Bounds on the magnetization curve of the spin-1/2 Heisenberg antiferromagnet on a 1/4-depleted square lattice, J = (1, 3/4)

Spins 1/2 sit on an infinite square lattice with 1/4 of its sites removed. Its 2D cell has three sites (A1, A2, B), and A2(1,0) is A2 shifted by (1,0) cells. Each cell's four bonds form two symmetry classes:
class 1, J₁ = 1: A1–A2, A1–A2(1,0) (making chains)
class 2, J₂ = 3/4: A1–B(0,−1), A2–B (making three-site paths)
H = Σ J Sᵢ·Sⱼ − h Σ Sᶻᵢ counts each bond once, with ħ = 1. Bound the ground-state energy per site e at every h ≥ 0, and the field h* at which all spins become polarized.

Decimal bounds and ranges are rounded outwards (lower ends down, upper ends up). Gaps and the trial energy's size come from the rounded bounds.

Let c₁, c₂ be the mean of ⟨S·S⟩ over each class, and m that of ⟨Sᶻ⟩, which by site letter is m = (2/3)m(A) + (1/3)m(B). Then e = (2/3)c₁ + (1/2)c₂ − hm. A piece with total spin T has Tᶻ ≤ T, so any rising line under its levels, plotted against T, is an operator inequality in Tᶻ. Averaged over the piece's symmetry copies, it holds for these means in any state. S₁, S₂, … are a piece's spins as listed, and a sum of spins shares its letter with its quantum number.

The bond A1–A2 has levels −3/4, 1/4 at T = 0, 1, so c₁ ≥ max[−3/4, 2m(A) − 3/4].
The bond A1–B(0,−1) likewise gives c₂ ≥ max[−3/4, m(A) + m(B) − 3/4].
(a) On the three-arm star {A1, A2, A2(1,0), B(0,−1)}, K = S₂+S₃+S₄ and T = S₁+K give S₁·K = (1/2)T(T+1) − (1/2)K(K+1) − 3/8. Its lowest level for each T is −3/4, −5/4, 3/4 at T = 0, 1, 2, and Tᶻ averages to 3m(A) + m(B). So
  2c₁ + c₂ ≥ max[−5/4, 6m(A) + 2m(B) − 13/4].
(b) On the two-arm star {B, A2, A1(0,1)}, K = S₂+S₃ and T = S₁+K give S₁·K = (1/2)T(T+1) − (1/2)K(K+1) − 3/8. Its lowest level for each T is −1, 1/2 at T = 1/2, 3/2, and Tᶻ averages to 2m(A) + m(B). So
  2c₂ ≥ max[−1, 3m(A) + (3/2)m(B) − 7/4].
(c) The two-arm star {A1, A2, A2(1,0)} has the levels of (b), and Tᶻ averages to 3m(A). So
  2c₁ ≥ max[−1, (9/2)m(A) − 7/4].

Minimizing e under these, with c₁ ≤ 1/4, c₂ ≤ 1/4, |m(A)| ≤ 1/2 and |m(B)| ≤ 1/2, gives a broken line:
h | optimal c₁, c₂ | optimal m(A), m(B) | e ≥
0 to 2/3 | −3/8, −1/2 | 3/16, 1/16 | −1/2 − (7/48)h
2/3 to 3/2 | −1/2, −1/4 | 1/8, 3/8 | −11/24 − (5/24)h
3/2 to 11/4 | −1/2, −1/8 | 1/8, 1/2 | −19/48 − (1/4)h
above 11/4 | 1/4, 1/4 | 1/2, 1/2 | 7/24 − (1/2)h
As e is concave in h, and its slope is at least −1/2, only the corners need proof, each by a positive combination of the inequalities:
  h = 0: e = (1/3)(2c₁ + c₂) + (1/6)c₂ ≥ −5/12 − 1/12 = −1/2
  h = 2/3: e = (1/9)(c₁ − 2m(A)) + (2/9)(c₂ − m(A) − m(B)) + (5/18)(2c₁ + c₂) ≥ −1/12 − 1/6 − 25/72 = −43/72
  h = 3/2: e = (1/4)(c₁ − 2m(A)) + (1/2)(c₂ − m(A) − m(B)) + (5/12)c₁ ≥ −3/16 − 3/8 − 5/24 = −37/48
  h = 11/4: e = (5/12)(−m(B)) + (2/3)(c₁ − 2m(A)) + (1/2)(c₂ − m(A) − m(B)) ≥ −5/24 − 1/2 − 3/8 = −13/12

Trial states give upper bounds. In the cone state the spins have azimuth 0° at A1, 180° at A2, 0° at B, advancing by 0° and 180° per cell along the axes, and one polar angle θ. So e ≤ −(7/24) sin²θ + (7/24) cos²θ − (1/2)h cos θ, which is least at cos θ = (3/7)h, up to 1.
State 1 has all spins up: c₁ = 1/4, c₂ = 1/4 and m = 1/2, so e ≤ 7/24 − (1/2)h.

The pieces are added one at a time below. Gaps are relative to 0.291, the size of the trial energy at h = 0. The last column is what the inequalities allow once e is at most the trial energy, before that is rounded.
h | e ≥ from bonds | with (a) | with (b) | with (c) | e ≤ | gap | m over its saturated value
0 | −0.875 | −0.542 | −0.500 | −0.500 | −0.291 (cone) | 72% | ≤ 0.58
0.5 | −0.875 | −0.584 | −0.573 | −0.573 | −0.318 (cone) | 88% | ≤ 0.68
1 | −0.875 | −0.675 | −0.675 | −0.667 | −0.398 (cone) | 92% | ≤ 0.79
1.5 | −0.875 | −0.792 | −0.792 | −0.771 | −0.532 (cone) | 82% | 0.04 to 0.89
2 | −0.959 | −0.909 | −0.909 | −0.896 | −0.720 (cone) | 60% | 0.22 to 0.97
2.5 | −1.042 | −1.025 | −1.025 | −1.021 | −0.958 (state 1) | 22% | 0.39 to 1.00

Above h = 11/4 the lower bound equals the polarized state's energy, so h* ≤ 11/4. The cone is lower than that state up to h = 7/3. Small tilts εu, with u = −5, 5, −2 on A1, A2, B and reversed with each step along the second axis, do better. As Σ(uᵢ − uⱼ)² is 200 and 98 by class, they change a cell's energy by ε²/2 times hΣSᵢuᵢ² − ΣJSᵢSⱼ(uᵢ − uⱼ)² = 27h − 547/8, which is negative for h < 547/216. So 2.532 ≤ h* ≤ 2.750.